A lower bound from overlapping impurity models for isoindole in the Hubbard model

The molecule is C₈H₇N, with the SMILES c1ccc2c[nH]cc2c1. Its nine heavy atoms, numbered in that order, have one π orbital each, and the 10 bonds are 1–2–…–9, 1–9 and 4–8. The Hamiltonian is H = −t Σ hᵢⱼ + Σ εᵢnᵢ + U Σ nᵢ↑nᵢ↓, where hᵢⱼ = Σσ (c†ᵢσ cⱼσ + h.c.) hops along a bond. Here t = 1 and U = 4, so energies are in units of t. The site energy εᵢ is −3.5 on nitrogen 6, and 0 elsewhere.

We bound E₀, the lowest energy of this finite lattice model with 10 π electrons, by writing H as small impurity models plus free electrons.

Bounds are rounded outwards (lower ones down, upper ones up). Gaps and their percentages come from the printed numbers.

The Hückel levels are −4.043, −2.110, −1.206, −1.194, −0.295, 0.562, 1.295, 1.297 and 2.194, so 10 free electrons close a shell below a gap of 0.857. The best determinant found, which breaks spin symmetry with |n↑ − n↓| up to 0.79, gives −7.307 and a Lanczos vector of spin 0 over 15,876 determinants gives E₀ ≤ −8.314. The difference, 1.007, serves as the correlation energy.

Let P be the spin-summed density matrix of free electrons at a temperature τ, with the two-electron atom 6 raised by U/2. For τ = 0.7, the best of seven tried for single atoms, the chemical potential is 0.17 and the occupations, each rounded from its full value, are 1.96, 1.90, 1.75, 1.71, 1.32, 0.62, 0.33, 0.29 and 0.10. In P, atom i is tied to just one other orbital, its bath fᵢ ∝ Σ Pᵢⱼcⱼ over j ≠ i. Since 4n↑n↓ = 2(n − 1)² + 2(n − 1), we take from H, for each atom, the two-orbital piece 2(nᵢ − 1)² − vΣσ(c†ᵢσfᵢσ + h.c.) + a(nᵢ − 1) + b(Σσ f†ᵢσfᵢσ − 1), with fᵢ normalized. What remains has no interaction, and the lowest energies of all the parts add up to a lower bound, although the fᵢ overlap. A piece's lowest energy is taken over all electron numbers. Below, fᵢ is row i of 100P, rounded and without its smallest entries, for the first of the equivalent atoms; v, a and b are tuned; and the slack is the piece's mean in the symmetry-averaged trial state less its bound.

atoms | fᵢ ∝ | v | a | b | energy ≥ | slack
1, 2 | 50c₂ + 50c₉ − 9c₄ − 5c₇ − 2c₃ + 2c₆ − 2c₈ | 0.58 | −0.55 | −0.35 | −0.5343 | 0.098
3, 9 | 50c₂ + 46c₄ − 10c₉ − 3c₆ − 3c₇ − 2c₁ | 0.54 | −0.62 | −0.27 | −0.4800 | 0.110
4, 8 | 48c₅ + 46c₃ + 42c₈ − 10c₆ − 9c₁ − 5c₇ − 2c₂ | 0.71 | −0.2 | −0.05 | −0.7386 | 0.119
5, 7 | 48c₄ + 41c₆ − 12c₇ − 5c₂ − 5c₈ − 3c₉ | 0.56 | −0.47 | −0.34 | −0.5026 | 0.079
6 | 41c₅ + 41c₇ − 10c₄ − 10c₈ − 3c₃ − 3c₉ + 2c₁ + 2c₂ | 0.65 | −3.4 | −0.25 | −1.6929 | 0.022

The 9 pieces add up to at least −6.2039. H's one-body matrix less theirs has eigenvalues e = −0.289, 0.231, 0.699, 0.701, 0.704 (twice), 0.708, 0.918 and 1.474, and the remainder is Σ e(n − 1) over those orbitals, plus Σεᵢ + (U/2)(10 − 9) = −1.5. With 10 electrons Σ e(n − 1) is at least −1.759, so E₀ ≥ −1.5 − 1.759 − 6.2039 = −9.4629. The 9 pieces' slacks add up to 0.834, which is 73% of the 1.1489 between this and the upper bound. The pieces take so much hopping that the gap at the Fermi level shrinks from 0.857 to almost nothing in the remainder.

With P unrounded, τ sets how far the baths reach. A piece can also be a bond with its baths (orthogonalized to it and each other), any one-body terms and tuned shares of U. Each bound is found and verified in about 0.1 s for atoms and 0.6 s for bonds, and gaps are shares of the correlation energy.

τ | neighbours' share of Σ Pᵢⱼ², i ≠ j | E₀ ≥ from 9 atoms | gap | E₀ ≥ from 10 bonds | gap
0.1 | 84% | −10.112 | 179% | −9.062 | 74%
0.2 | 86% | −9.975 | 165% | −9.005 | 69%
0.3 | 89% | −9.803 | 148% | −8.913 | 59%
0.5 | 94% | −9.546 | 122% | −8.809 | 49%
0.7 | 97% | −9.451 | 113% | −8.739 | 42%
1 | 98% | −9.451 | 113% | −8.684 | 37%
2 | 99.8% | −9.533 | 121% | −8.767 | 45%

At τ = 1, the 13 connected triples with their baths (up to six orbitals, 19 s) give E₀ ≥ −8.473, a gap of 16%. Without baths, the bounds and gaps are −13.696 (534%) for atoms, −11.892 (355%) for bonds, −9.885 (156%) for triples and −8.958 (64%) for connected sets of four. At best, −8.473 ≤ E₀ ≤ −8.314.